What does it cost to align the spins of Cf³⁷⁺?

The californium ion Cf³⁷⁺ has 61 electrons and a fixed nucleus, with H = Σᵢ(−½∇ᵢ² − 98/rᵢ) + W (continuum, nonrelativistic, atomic units), where W sums 1/rᵢⱼ over 1830 pairs. Bound the lowest energy E(S) at total spin S = 1/2, 9/2, 19/2, 29/2, 37/2, 45/2, 51/2, 59/2 and 61/2, and compare it with the ground state's, E₀.

Bounds, including those on the percentage cost of full polarization, are rounded outwards (lower ones down, upper ones up). Gaps and percentages come from the printed numbers.

The Hartree–Fock determinant [Kr] 4d¹⁰ 4f¹⁴ 5s ²S gives E₀ ≤ −29156. A multiplet of spin S or more has a component with 61/2 + S electrons up and 61/2 − S down, which fill levels separately. Without W, shell n holds n² of each at −4802/n²:

S | up, by shell | down, by shell | Σ 1/(2n²) | E(S) ≥
1/2 | 1 + 4 + 9 + 16 + 1 | 1 + 4 + 9 + 16 | 201/50 | −38609
9/2 | 1 + 4 + 9 + 16 + 5 | 1 + 4 + 9 + 12 | 159/40 | −38176
19/2 | 1 + 4 + 9 + 16 + 10 | 1 + 4 + 9 + 7 | 627/160 | −37636
29/2 | 1 + 4 + 9 + 16 + 15 | 1 + 4 + 9 + 2 | 309/80 | −37096
37/2 | 1 + 4 + 9 + 16 + 19 | 1 + 4 + 7 | 848/225 | −36197
45/2 | 1 + 4 + 9 + 16 + 23 | 1 + 4 + 3 | 272/75 | −34831
51/2 | 1 + 4 + 9 + 16 + 25 + 1 | 1 + 4 | 253/72 | −33748
59/2 | 1 + 4 + 9 + 16 + 25 + 5 | 1 | 221/72 | −29479
61/2 | 1 + 4 + 9 + 16 + 25 + 6 | 0 | 31/12 | −24811

This already excludes S = 61/2 for the ground state. Smearing the 61 electrons to Gaussians of width s lowers their repulsion, and their difference from a screening charge (charges q shaped like exp(−r²/a²)) has a positive Coulomb energy. Dropping that square gives Onsager's inequality W ≥ Σᵢu(rᵢ) − D, with u(r) = maxₛ[Σq erf(r/√(a² + s²))/r − 1/(√(2π)s)] and D = ΣΣqq′/√(π(a² + a′²)). That leaves independent electrons, whose lowest levels we add up. In −½∇² − 98/r + u with no condition on the spin, (q, a) = (1.7, 0.015), (6.3, 0.043), (15.7, 0.11), (36.8, 0.27) gives D ≤ 8275.65 and, per electron, the lower bounds 1s² −4288.82, 2s² −797.48, 2p⁶ −776.75, 3s² −240.34, 3p⁶ −229.72, 3d¹⁰ −209.48, 4s² −94.92, 4p⁶ −89.78, 4d¹⁰ −80.03, 4f¹⁴ −66.41, 5s −49.90, so E₀ ≥ −21295.36 − 8275.65 ≥ −29572.

Refitting the screening for each S, and taking a determinant of that spin, brackets each excitation energy:

S | determinant | E(S) ≤ | E(S) ≥ | E(S) − E₀
1/2 | [Kr] 4d¹⁰ 4f¹⁴ 5s | −29156 | −29572 | 0 to 416
9/2 | [Kr] 4d¹⁰ 4f¹⁰ 5s 5p³ 5d | −29079 | −29486 | 0 to 493
19/2 | [Kr] 4d⁸ 4f⁷ 5s 5p³ 5d⁵ 5f | −28923 | −29317 | 0 to 649
29/2 | [Ar] 3d¹⁰ 4s² 4p⁴ 4d⁵ 4f⁷ 5s 5p³ 5d⁵ 5f⁶ | −28677 | −29054 | 102 to 895
37/2 | [Ar] 3d⁸ 4s 4p³ 4d⁵ 4f⁷ 5s 5p³ 5d⁵ 5f⁷ 5g³ | −28177 | −28532 | 624 to 1395
45/2 | [Ne] 3s² 3p⁵ 3d⁵ 4s 4p³ 4d⁵ 4f⁷ 5s 5p³ 5d⁵ 5f⁷ 5g⁷ | −27367 | −27692 | 1464 to 2205
51/2 | [Ne] 3s 3p³ 3d⁵ 4s 4p³ 4d⁵ 4f⁷ 5s 5p³ 5d⁵ 5f⁷ 5g⁹ 6s | −26681 | −26980 | 2176 to 2891
59/2 | 1s² 2s 2p³ 3s 3p³ 3d⁵ 4s 4p³ 4d⁵ 4f⁷ 5s 5p³ 5d⁵ 5f⁷ 5g⁹ 6s 6p³ 6d | −23408 | −23639 | 5517 to 6164
61/2 | 1s 2s 2p³ 3s 3p³ 3d⁵ 4s 4p³ 4d⁵ 4f⁷ 5s 5p³ 5d⁵ 5f⁷ 5g⁹ 6s 6p³ 6d² | −19029 | −19223 | 9933 to 10543

Here are the certificates for four of these rows. For S = 19/2, (q, a) = (2.8, 0.018), (10.5, 0.062), (23, 0.16), (24.5, 0.4) and D ≤ 7740.46 (the unrounded sum of self-energies near 174, 709, 1319, 599 and cross terms near 514, 451, 193, 1588, 717, 1476). For S = 29/2, (q, a) = (2.3, 0.017), (9, 0.055), (23.9, 0.15), (25.4, 0.43) and D ≤ 7417.59 (the unrounded sum of self-energies near 124, 588, 1519, 599 and cross terms near 406, 411, 153, 1519, 595, 1504). For S = 51/2, (q, a) = (2.2, 0.017), (8.7, 0.053), (15.6, 0.16), (34.1, 0.42) and D ≤ 6259.62 (the unrounded sum of self-energies near 114, 570, 607, 1105 and cross terms near 388, 241, 201, 909, 791, 1336). For S = 61/2, (q, a) = (2.4, 0.027), (8.4, 0.085), (20.1, 0.22), (29.8, 0.49) and D ≤ 5171.08 (the unrounded sum of self-energies near 85.1, 331, 733, 723 and cross terms near 255, 246, 164, 808, 568, 1258). Lower bounds on the filled levels:

subshell | S = 19/2 | S = 29/2 | S = 51/2 | S = 61/2
1s | 1↑ 1↓ −4297.81 | 1↑ 1↓ −4310.24 | 1↑ 1↓ −4359.11 | 1↑ −4468.54
2s | 1↑ 1↓ −808.32 | 1↑ 1↓ −816.97 | 1↑ 1↓ −859.79 | 1↑ −915.95
2p | 3↑ 3↓ −787.54 | 3↑ 3↓ −796.60 | 3↑ 3↓ −840.88 | 3↑ −905.41
3s | 1↑ 1↓ −251.44 | 1↑ 1↓ −257.64 | 1↑ −284.46 | 1↑ −308.27
3p | 3↑ 3↓ −240.86 | 3↑ 3↓ −247.28 | 3↑ −275.59 | 3↑ −301.85
3d | 5↑ 5↓ −220.68 | 5↑ 5↓ −227.48 | 5↑ −259.60 | 5↑ −289.24
4s | 1↑ 1↓ −102.25 | 1↑ 1↓ −106.18 | 1↑ −117.14 | 1↑ −127.30
4p | 3↑ 3↓ −97.18 | 3↑ 1↓ −101.19 | 3↑ −112.64 | 3↑ −123.54
4d | 5↑ 3↓ −87.69 | 5↑ −91.85 | 5↑ −104.48 | 5↑ −116.21
4f | 7↑ −74.94 | 7↑ −79.35 | 7↑ −94.03 | 7↑ −105.74
5s | 1↑ −52.40 | 1↑ −54.16 | 1↑ −57.94 | 1↑ −62.26
5p | 3↑ −49.98 | 3↑ −51.75 | 3↑ −55.63 | 3↑ −60.17
5d | 5↑ −45.56 | 5↑ −47.33 | 5↑ −51.42 | 5↑ −56.11
5f | 1↑ −39.90 | 6↑ −41.67 | 7↑ −45.93 | 7↑ −50.36
5g | empty | empty | 9↑ −39.37 | 9↑ −43.15
6s | empty | empty | 1↑ −34.49 | 1↑ −36.23
6p | empty | empty | empty | 3↑ −35.09
6d | empty | empty | empty | 2↑ −32.92

So E(19/2) ≥ −21576.06 − 7740.46 ≥ −29317, E(29/2) ≥ −21635.68 − 7417.59 ≥ −29054, E(51/2) ≥ −20720.24 − 6259.62 ≥ −26980 and E(61/2) ≥ −14051.42 − 5171.08 ≥ −19223. As −29054 > −29156, every ground state of Cf³⁷⁺ has S ≤ 27/2. S = 19/2 is not excluded: its determinant is 233 above the best one, but its gap is 394. Between neighbouring rows the bounds prove E(29/2) < E(37/2), E(37/2) < E(45/2), E(45/2) < E(51/2), E(51/2) < E(59/2) and E(59/2) < E(61/2).

Each gap, split by evaluating the steps in the determinant, against its exchange energy X (uncertified):

S | gap | smearing loss | dropped square | the rest | X | gap/X
1/2 | 416 | 181 | 232 | 3 | 433 | 0.96
9/2 | 407 | 178 | 226 | 3 | 426 | 0.96
19/2 | 394 | 171 | 220 | 3 | 419 | 0.94
29/2 | 377 | 163 | 211 | 3 | 417 | 0.90
37/2 | 355 | 153 | 199 | 3 | 410 | 0.87
45/2 | 325 | 137 | 185 | 3 | 399 | 0.81
51/2 | 299 | 125 | 172 | 2 | 396 | 0.76
59/2 | 231 | 94 | 135 | 2 | 364 | 0.63
61/2 | 194 | 71 | 121 | 2 | 339 | 0.57

From S = 1/2 to 61/2 the antiparallel pairs, which no Fermi hole keeps apart, go from 930 to 0, and the smearing loss from 42% to 21% of X. Full polarization costs between 34.0% and 35.7% of the total binding energy.